A local average in the hard-core lattice gas on the ruby lattice with two types of bond

The infinite ruby lattice has sites A to F in each cell (x,y). With a bare letter meaning cell 0, the bonds of type 1 are the translates of A–B, A–C, A–D(−1,0), A–E(0,−1), B–C, B–D, B–F(0,−1), C–E and C–F(−1,0); those of type 2 are the translates of D–E, D–F and E–F. Each site holds n = 0 or 1 particles. The Boltzmann weight has a factor (1 − nᵢnⱼ) for each bond of type 1 and (5/2)^(nᵢnⱼ) for each bond of type 2. Bound ⟨nᵢ⟩ on site F, averaged over the lattice's symmetries, in any periodic Gibbs state.

Bounds are rounded outwards (lower ones down, upper ones up), and the gaps between them come from the printed numbers.

Averaging over lattice symmetries keeps a state Gibbs. In a Gibbs state any finite set of free sites has Boltzmann probabilities given its boundary (the Dobrushin–Lanford–Ruelle equations), but the boundary's distribution is unknown. So any quantity's average lies between its least and greatest conditional mean, and terms that average to zero by symmetry may be added to it first. The tables give these conditional means, with one boundary state for each distinct row of means, and in each ⟨X⟩ is the wanted average. Boundary states that break an exclusion, or leave the free sites no allowed state, cannot occur and are left out.

Let site 0 = D be free, with the boundary 1 = A(1,0), 2 = B, 3 = E, 4 = F. Take X = n₀ and Y = (n₃ + n₄)/2. By symmetry ⟨X⟩ = ⟨Y⟩.
boundary | odds 0:1 | X | Y | X − (X − Y) | X + (2/5)(X − Y)
0000 | 1:1 | 1/2 | 0 | 0 | 0.700
0001 | 2:5 | 5/7 | 1/2 | 0.500 | 0.800
0011 | 4:25 | 25/29 | 1 | 1.000 | 117/145
0100 | 1:0 | 0 | 0 | 0 | 0
0101 | 1:0 | 0 | 1/2 | 0.500 | −0.200
0111 | 1:0 | 0 | 1 | 1.000 | −0.400
X − (X − Y) is least at 0000 and 0100, so ⟨X⟩ ≥ 0. X + (2/5)(X − Y) is greatest at 0011, so ⟨X⟩ ≤ 117/145.

Let sites 0 = D(−1,0) and 1 = A be free, with the boundary 2 = B(−1,0), 3 = E(−1,0), 4 = F(−1,0), 5 = B, 6 = C, 7 = E(0,−1). Take X = n₀, Y = n₁, V = n₂ and W = (n₂ + n₅ + n₆)/3. By symmetry ⟨Y⟩ = ⟨V⟩ and ⟨Y⟩ = ⟨W⟩.
boundary | odds 00:01:10 | X | Y | V | W | X − (7/10)(Y − V) + (3/5)(Y − W) | X + (4/5)(Y − V)
000000 | 1:1:1 | 1/3 | 1/3 | 0 | 0 | 3/10 | 0.600
000001 | 1:0:1 | 1/2 | 0 | 0 | 0 | 0.500 | 0.500
000010 | 1:0:1 | 1/2 | 0 | 0 | 1/3 | 3/10 | 0.500
001000 | 2:2:5 | 5/9 | 2/9 | 0 | 0 | 0.533 | 0.733
001001 | 2:0:5 | 5/7 | 0 | 0 | 0 | 0.714 | 0.714
001100 | 2:0:5 | 5/7 | 0 | 0 | 1/3 | 0.514 | 0.714
011000 | 4:4:25 | 25/33 | 4/33 | 0 | 0 | 0.745 | 0.855
011001 | 4:0:25 | 25/29 | 0 | 0 | 0 | 0.862 | 25/29
011100 | 4:0:25 | 25/29 | 0 | 0 | 1/3 | 0.662 | 25/29
100000 | 1:1:0 | 0 | 1/2 | 1 | 1/3 | 0.450 | −0.400
100001 | 1:0:0 | 0 | 0 | 1 | 1/3 | 0.500 | −0.800
100010 | 1:0:0 | 0 | 0 | 1 | 2/3 | 3/10 | −0.800
X − (7/10)(Y − V) + (3/5)(Y − W) is least at 000000, 000010 and 100010, so ⟨X⟩ ≥ 3/10. X + (4/5)(Y − V) is greatest at 011001 and 011100, so ⟨X⟩ ≤ 25/29.

Using every such identity gives a linear program for the boundary states' probabilities. Each row below adds one set of free sites, which replaces any that it contains. Gaps are relative to |⟨nᵢ⟩|, which is 0.684 at the last row's midpoint.
region added | unknowns | ⟨nᵢ⟩ ≥ | ⟨nᵢ⟩ ≤ | gap | time
each single site | 17 | 0.249 | 0.798 | 80% | 0.01 s
D, E | 21 | 0.284 | 0.798 | 75% | 0.01 s
A, B | 34 | 0.333 | 0.798 | 68% | 0.01 s
D(−1,0), A | 74 | 0.652 | 0.704 | 7.6% | 0.03 s
D, E, F | 67 | 0.652 | 0.704 | 7.6% | 0.03 s
D(−1,0), F(−1,0), A | 75 | 0.652 | 0.703 | 7.5% | 0.03 s
E(0,−1), F(0,−1), A, B | 47 | 0.662 | 0.703 | 6.0% | <0.01 s
D(0,−1), E(0,−1), F(0,−1), A, B | 42 | 0.673 | 0.702 | 4.2% | <0.01 s
E(0,−1), F(0,−1), D(−1,0), F(−1,0), A, B | 298 | 0.6801 | 0.6885 | 1.2% | 0.2 s
D(−1,0), F(−1,0), A, B, C, D, E | 178 | 0.6804 | 0.6884 | 1.2% | 0.06 s

In row 10, the range is [0.0000, 0.7973] from one region and its own symmetries alone, [0.6305, 0.7220] with identities between single sites and [0.6780, 0.6892] with those between pairs. The largest shifts, in total variation, that each neighbour alone can cause in a site's distribution sum to as much as 2×25/29 + 2×3/14 ≈ 2.15, so Dobrushin's criterion does not apply. With the weight (5/2)^(nᵢnⱼ) changed to w^(nᵢnⱼ), row 10 gives [0.4165, 0.4204] at w = 4/3, [0.4860, 0.4949] at w = 5/3, [0.8827, 0.8882] at w = 4 and [0.9566, 0.9580] at w = 6.